The saturation field of the extended Hubbard model of polyacene

An infinite chain of C4H2 units is modelled by one π orbital on each of the sites A, B, C, D (carbon). Each cell's bonds, with the far end's cell offset in brackets, are of two types:
  α: A–B, C–D, B–A(1), D–C(1), with t = 2.4
  β: A–C, with t = 2.2
Coordination numbers are 3 for A and C, and 2 for B and D.

  H = Σ_bonds [−t T_ij + V q_i q_j] + Σ_sites (U/2) q_i²,

with T_ij = Σ_σ (c†_iσ c_jσ + h.c.) and q_i = n_i − 1. Here V = 2 and U = 8. Energies are in eV. There is n = 1 electron per site. A field adds −ω times the total Sᶻ. What is the least ω = ω_c at which the state with all spins up is a ground state?

Bounds are rounded outwards (lower ones down, upper ones up), and Lanczos's values of Δ up. Percentages come from the printed bounds.

A lower bound on ω_c. The polarized state cannot hop, and is an eigenstate of H with energy 0 per site. If one flipped spin changes H by Δ, a dilute gas of them wins for ω < −Δ. Apply 3 S⁻_A − 2 S⁻_B − 3 S⁻_C + 2 S⁻_D, summed over the cells R with phase exp(ikR) at k = 0. Lanczos's recursion from this state has the diagonal elements 0, 6, ≈8.0000, ≈7.9844, ≈7.9493 and squared couplings 18756/325, ≈35.674, ≈50.386, ≈30.325. Numbers marked ≈ are rounded from exact fractions, which the later steps use. Two vectors give Δ = 3 − √(9 + 18756/325) ≤ −5.1676, and further ones −6.0601, −6.3609 and −6.4289.
A larger basis has every configuration, up to translation, that H reaches in a few steps from a flip within one site. With 160 of them, the lowest Δ is about −6.452 at k = 0, −6.390 at π/6, −6.208 at π/3, −5.920 at π/2, −5.554 at 2π/3, −5.183 at 5π/6 and −4.997 at π. At k = 0 the proved bounds are:
steps | configurations | ω_c is at least
1 | 14 | 5.1676
2 | 30 | 6.0627
3 | 48 | 6.3737
4 | 64 | 6.4317
6 | 96 | 6.4508
9 | 144 | 6.4521
Going on to 192 configurations adds nothing at this precision.
The flip can also fall apart. A hole at k = 0 changes H by at most −2.0244, and a distant down electron at k = 0 by at most −2.0244, so ω_c ≥ 4.0488, which is no better.

An upper bound. Spread the terms of one cell of H − ωSᶻ over equivalent places in a cluster operator h, or in several (I, II, …). The whole is then a positive sum of symmetric copies of these, so if all spins up is lowest in each, it is an exact ground state. The table has the least ω for which this was proved, with each type of term's total shared equally and with the shares optimized. In equal sharing, each of several clusters counts once for every symmetric copy that it has per cell. The equivalent sites are A ~ C and B ~ D. Sites are named by position, so B1 is site B of cell 1.
row | sites | bonds | equal weights | optimized | excess over 6.4521 | seconds
(a) | A0 B0; A0 C0 | 1α; 1β | 12.238 | 10.597 | 64% | 0.1
(b) | A0 B0 C0 | 1α 1β | 12.702 | 8.969 | 39% | 0.1
(c) | A0 B0 C0 D0 | 2α 1β | 8.850 | 8.850 | 37% | 0.1
(d) | B0 A1 B1 C1 | 2α 1β | 11.489 | 8.068 | 25% | 0.1
(e) | A0 B0 C0 D0 A1 | 3α 1β | 9.196 | 7.713 | 20% | 0.4
(f) | A0 B0 A1 B1 C1 | 3α 1β | 10.456 | 7.468 | 16% | 0.7
(g) | A0 B0 C0 D0 A1 C1 | 4α 2β | 7.533 | 7.533 | 17% | 0.7
(h) | A0 B0 A1 B1 C1 A2 | 4α 1β | 10.598 | 7.185 | 11% | 1
(i) | A0 B0 C0 D0 A1 B1 C1 | 5α 2β | 8.188 | 7.128 | 10% | 5
(j) | A0 B0 D0 A1 B1 C1 D1 | 5α 1β | 9.450 | 7.139 | 11% | 4

Row (a), with sites numbered from 1 as listed, has bonds α 12 in I and β 12 in II. At ω = 10.6, take
  h on I = −9.6 T_12 + 3.518 q_1² + 8 q_2² + 8 q_1 q_2 − 14.537 Sᶻ_1 − 21.2 Sᶻ_2.
  h on II = −2.2 T_12 + 4.482(q_1² + q_2²)/2 + 2 q_1 q_2 − 6.663(Sᶻ_1 + Sᶻ_2)/2.
All spins up has −17.8685 and −3.3315. With Sᶻ lower by ½, 1, 3/2, … the lowest levels exceed that by about 4.33, 0.006, 22.94, 35.74 on I; 1.71, 0.0008, 5.04, 6.66 on II. So ω_c ≤ 10.6. The table's 10.597 has a separate certificate, not shown, with less rounded coefficients.

Row (b) has bonds α 12, β 13. At ω = 8.97, take
  h = −9.6 T_12 − 2.2 T_13 + 8.754 q_1² − 0.754 q_3² + 8 q_2² + 8 q_1 q_2 + 2 q_1 q_3 − 15.558 Sᶻ_1 − 2.382 Sᶻ_3 − 17.94 Sᶻ_2.
All spins up has −17.94. The levels exceed that by about 0.001, 0.002, 1.30, 3.53, 25.96, 35.88. So ω_c ≤ 8.97. The table's 8.969 has a separate certificate.

Row (f) has bonds α 12 23 34, β 35. At ω = 7.47, take
  h = −2.163 T_12 − 7.13 T_23 − 0.307 T_34 − 2.2 T_35 − 0.18 q_1² + 7.35 q_3² + 0.83 q_5² + 7.417 q_2² + 0.583 q_4² + 1.99 q_1 q_2 + 0.022 q_2 q_3 + 5.988 q_3 q_4 + 2 q_3 q_5 − 2.202 Sᶻ_1 − 10.155 Sᶻ_3 − 2.583 Sᶻ_5 − 14.462 Sᶻ_2 − 0.478 Sᶻ_4.
All spins up has −14.94. The levels exceed that by about 0.38, 0.002, 0.003, 0.51, 1.35, 2.11, 5.92, 7.82, 23.09, 29.88. So ω_c ≤ 7.47. The table's 7.468 has a separate certificate.

Row (h) has bonds α 12 23 34 46, β 35. At ω = 7.19, take
  h = −4.375(T_12 + T_46)/2 − 5.225(T_23 + T_34)/2 − 2.2 T_35 + 0.212(q_1² + q_6²)/2 + 6.861 q_3² + 0.927 q_5² + 8(q_2² + q_4²)/2 − 1.274(q_1 q_2 + q_4 q_6)/2 + 9.274(q_2 q_3 + q_3 q_4)/2 + 2 q_3 q_5 − 4.22(Sᶻ_1 + Sᶻ_6)/2 − 7.596 Sᶻ_3 − 2.564 Sᶻ_5 − 14.38(Sᶻ_2 + Sᶻ_4)/2.
All spins up has −14.38. The levels exceed that by about 0.30, 0.003, 0.38, 0.62, 1.45, 1.85, 5.25, 7.28, 12.69, 15.93, 24.97, 28.76. So ω_c ≤ 7.19. The table's 7.185 has a separate certificate.

Row (i) is best, and equal weights reach only 7.533. Result: 6.4521 ≤ ω_c ≤ 7.128 eV. So no larger complex can lie more than 0.6759 per flip below the best of the trial states. The upper bound comes from row (i), by a separate certificate that is not shown.